An electron in a nanocrystal of tetrahedral symmetry with 10 facets

In nm, the crystal is cut out by x ≤ 3 and x + y + z ≤ 6, with their images under permutations of x, y and z and changes of two signs. Bound the lowest eigenvalue λ of the continuum −∇² with hard walls, and the confinement energy 38.1λ/m meV for an effective mass of m = 0.25 electron masses.

Bounds are rounded outwards (lower ones down, upper ones up). Gaps, percentages and energies in meV come from the printed bounds.

facet | copies | corners | area | distance from (0, 0, 0) | copies×area/distance
x = 3 | 6 | (3, 0, −3), (3, 3, −3), (3, 3, 0), (3, 0, 3), (3, −3, 3), (3, −3, 0) | 27 | 3 | 54
x + y + z = 6 | 4 | (3, 3, 0), (0, 3, 3), (3, 0, 3) | 9√3/2 | 2√3 | 9

The volume is 162 + 36 = 198, and a ball of that volume has a lower level (Faber–Krahn), so λ ≥ 0.7549. A trial state that is constant on scaled copies of the surface gives λ ≤ π²Σ(area/distance)/(3×volume) ≈ π²×63.000/(3×198.00), at most 1.047.

The section at height z or −z has the area S = 36 − z² for 0 ≤ z ≤ 3. By Faber–Krahn in the plane it costs at least V = (2.4048255…)²π/S, so the lowest level of −f″ + Vf is a lower bound. With each slab's least V, integrate −f″ + Vf = 0.792f downwards from f(3) = 0:

down to z | largest S | V ≥ | −f′/f
2.8 | 28.16 | 0.645 | 4.99
2.6 | 29.24 | 0.621 | 2.48
2.4 | 30.24 | 0.600 | 1.63
2.2 | 31.16 | 0.583 | 1.20
2 | 32.00 | 0.567 | 0.929
1.8 | 32.76 | 0.554 | 0.742
1.6 | 33.44 | 0.543 | 0.603
1.4 | 34.04 | 0.533 | 0.491
1.2 | 34.56 | 0.525 | 0.398
1 | 35.00 | 0.519 | 0.318
0.8 | 35.36 | 0.513 | 0.246
0.6 | 35.64 | 0.509 | 0.181
0.4 | 35.84 | 0.506 | 0.119
0.2 | 35.96 | 0.505 | 0.060
0 | 36.00 | 0.504 | 0.0020

With no node and f still growing at the middle, λ ≥ 0.792. Among states even under x ↔ y and x ↔ −y, Liu's Crouzeix–Raviart bound (8246 faces) puts the first two levels above 0.773 and 1.44. Given the second, Lehmann–Goerisch turns each Ritz upper bound into a lower one, here with polynomials on 50 tetrahedra:

degree | functions | lower | upper | gap/upper | time
2 | 60 | 0.810 | 0.862 | 6.0% | 10 ms
3 | 209 | 0.8384 | 0.8399 | 0.18% | 30 ms
4 | 504 | 0.83918 | 0.83938 | 0.024% | 60 ms
6 | 1732 | 0.839295 | 0.839316 | 0.0025% | 0.3 s

With 0.839295 ≤ λ ≤ 0.839316, the energy is 127.908 to 127.912 meV, of which Faber–Krahn proves 90% and the slices 94%. The lowest level that is odd under x ↔ y lies in [1.6846, 1.6865], by the same method, so it is 128.82 to 129.12 meV higher.